A one-dimensional mixture of two Bose gases and two Fermi gases with contact repulsion

Spinless particles fill an infinite line, with ħ = 1, total density 1 and pair potentials λc δ(x − x′). We bound the ground-state energy per particle, E, at λ = 0.05, 0.1, 0.5 and 10.

Species | Density | Mass | c with A | c with B | c with C | c with D
A (boson) | 0.1 | 1 | 6 | 3 | 2 | 4
B (boson) | 0.3 | 1.25 | 3 | 4 | 2 | 0
C (fermion) | 0.4 | 1 | 2 | 2 | – | 1
D (fermion) | 0.2 | 4 | 4 | 0 | 1 | –

Bounds on E and e(γ) are rounded outwards (lower ones down, upper ones up). Gaps come from the printed numbers.

A Lieb–Liniger gas of density n, inverse mass μ and coupling g has the energy density μn³e(γ)/2, with γ = g/(μn). Here e rises from γ at weak coupling to π²/3, and is enclosed from its integral equation, at the unrounded γ. The lowest state of any symmetry is bosonic, so this is a lower bound for any set of species that share μ and g. Split H into such pieces, where the μ's of those that hold a species add to at most its 1/mass, and the g's of those that hold a pair to at most its λc. The pieces' energies add to a lower bound. Like fermions never meet, so their coupling counts as ∞.

λ | Piece | n | μ | g | γ | e(γ) ≥ | Energy
0.05 | ABC | 0.8 | 0.027 | 0.05 | 2.31 | 1.154 | 0.00798
0.05 | ACD | 0.7 | 0.019 | 0.05 | 3.76 | 1.533 | 0.00500
0.05 | AB | 0.4 | 0.75 | 0.1 | 0.333 | 0.2588 | 0.00621
0.05 | AD | 0.3 | 0.063 | 0.1 | 5.29 | 1.815 | 0.00154
0.05 | BC | 0.7 | 0.0218 | 0.05 | 3.28 | 1.422 | 0.00532
0.05 | C | 0.4 | 0.9322 | ∞ | ∞ | 3.289 | 0.09811
0.05 | D | 0.2 | 0.168 | ∞ | ∞ | 3.289 | 0.00221
So E ≥ 0.1263. Unused coupling: AD 0.05.
0.1 | ABC | 0.8 | 0.054 | 0.1 | 2.31 | 1.15466 | 0.015962
0.1 | ACD | 0.7 | 0.038 | 0.1 | 3.76 | 1.53354 | 0.009994
0.1 | AB | 0.4 | 0.7 | 0.2 | 0.714 | 0.490660 | 0.010991
0.1 | AD | 0.3 | 0.13 | 0.2 | 5.13 | 1.78976 | 0.003141
0.1 | BC | 0.7 | 0.0436 | 0.1 | 3.28 | 1.42215 | 0.010634
0.1 | C | 0.4 | 0.8644 | ∞ | ∞ | 3.28986 | 0.091000
0.1 | D | 0.2 | 0.082 | ∞ | ∞ | 3.28986 | 0.001079
So E ≥ 0.1428. Unused coupling: AD 0.1.
0.5 | ABC | 0.8 | 0.34 | 0.78 | 2.87 | 1.316 | 0.1145
0.5 | ACD | 0.7 | 0.074 | 0.22 | 4.25 | 1.633 | 0.0207
0.5 | AB | 0.4 | 0.34 | 0.72 | 5.29 | 1.816 | 0.0198
0.5 | AD | 0.3 | 0.11 | 1.16 | 35.2 | 2.946 | 0.0044
0.5 | BC | 0.7 | 0.074 | 0.22 | 4.25 | 1.633 | 0.0207
0.5 | CD | 0.6 | 0.062 | 0.277 | 7.45 | 2.090 | 0.0140
0.5 | A | 0.1 | 0.136 | 0.12 | 8.82 | 2.220 | 0.0002
0.5 | B | 0.3 | 0.046 | 0.28 | 20.3 | 2.731 | 0.0017
0.5 | C | 0.4 | 0.45 | ∞ | ∞ | 3.289 | 0.0474
0.5 | D | 0.2 | 0.004 | ∞ | ∞ | 3.289 | 0.0001
So E ≥ 0.243. Unused coupling: AD 0.62, CD 0.003.
10 | ABC | 0.8 | 0.8 | 17 | 26.6 | 2.847 | 0.5831
10 | ACD | 0.7 | 0.2 | 3 | 21.4 | 2.756 | 0.0945
10 | D | 0.2 | 0.05 | ∞ | ∞ | 3.289 | 0.0007
So E ≥ 0.678. Unused coupling: AA 40, AB 13, AD 37, BB 23, BC 3, CD 7.

From above, a group of species shares one Lieb–Liniger wavefunction, with μ averaged over its particles and g over its pairs. Groups that overlap are independent, and add the mean field λc n n′ for each two of their species. Separate domains divide the line; n is then the density inside one, and its energy is weighted by its share.

λ | Group | Domain (share) | n | μ | g | γ | e(γ) ≤ | Energy
0.05 | AB | 1 (1) | 0.4 | 0.85 | 3/16 | 0.551 | 0.3972 | 0.01080
0.05 | C | 1 (1) | 0.4 | 1 | ∞ | ∞ | 3.290 | 0.10528
0.05 | D | 1 (1) | 0.2 | 0.25 | ∞ | ∞ | 3.290 | 0.00329
Mean field adds 0.02400, so E ≤ 0.1434.
0.1 | AB | 1 (1) | 0.4 | 0.85 | 0.375 | 1.10 | 0.6887 | 0.01873
0.1 | C | 1 (1) | 0.4 | 1 | ∞ | ∞ | 3.290 | 0.10528
0.1 | D | 1 (1) | 0.2 | 0.25 | ∞ | ∞ | 3.290 | 0.00329
Mean field adds 0.04800, so E ≤ 0.1753.
0.5 | AD | 1 (1) | 0.3 | 0.5 | ∞ | ∞ | 3.290 | 0.0222
0.5 | B | 1 (1) | 0.3 | 0.8 | 2 | 8.33 | 2.178 | 0.0235
0.5 | C | 1 (1) | 0.4 | 1 | ∞ | ∞ | 3.290 | 0.1053
Mean field adds 0.2450, so E ≤ 0.396.
10 | A | 1 (0.13) | 10/13 | 1 | 60 | 78.0 | 3.128 | 0.0925
10 | B | 2 (0.36) | 5/6 | 0.8 | 40 | 60.0 | 3.082 | 0.2568
10 | D | 2 (0.36) | 5/9 | 0.25 | ∞ | ∞ | 3.290 | 0.0254
10 | C | 3 (0.51) | 40/51 | 1 | ∞ | ∞ | 3.290 | 0.4048
So E ≤ 0.780.

Method | λ = 0.05 | λ = 0.1 | λ = 0.5 | λ = 10
E ≥, pieces of one species (0.03 s per λ) | 0.1152 | 0.1195 | 0.133 | 0.144
E ≥, pieces of up to two species (0.09 s) | 0.1235 | 0.1371 | 0.217 | 0.476
E ≥, pieces of up to three species (0.1 s) | 0.1263 | 0.1428 | 0.243 | 0.678
E ≥, pieces of up to four species (0.1 s) | 0.1263 | 0.1428 | 0.243 | 0.678
E ≤, all independent | 0.1438 | 0.1766 | 0.419 | 5.845
E ≤, one group | 1.2995 | 1.2995 | 1.300 | 1.300
E ≤, all apart | 0.4355 | 0.5164 | 0.803 | 1.181
E ≤, best grouping | 0.1434 | 0.1753 | 0.396 | 0.780
best gap/upper bound | 12% | 19% | 39% | 13%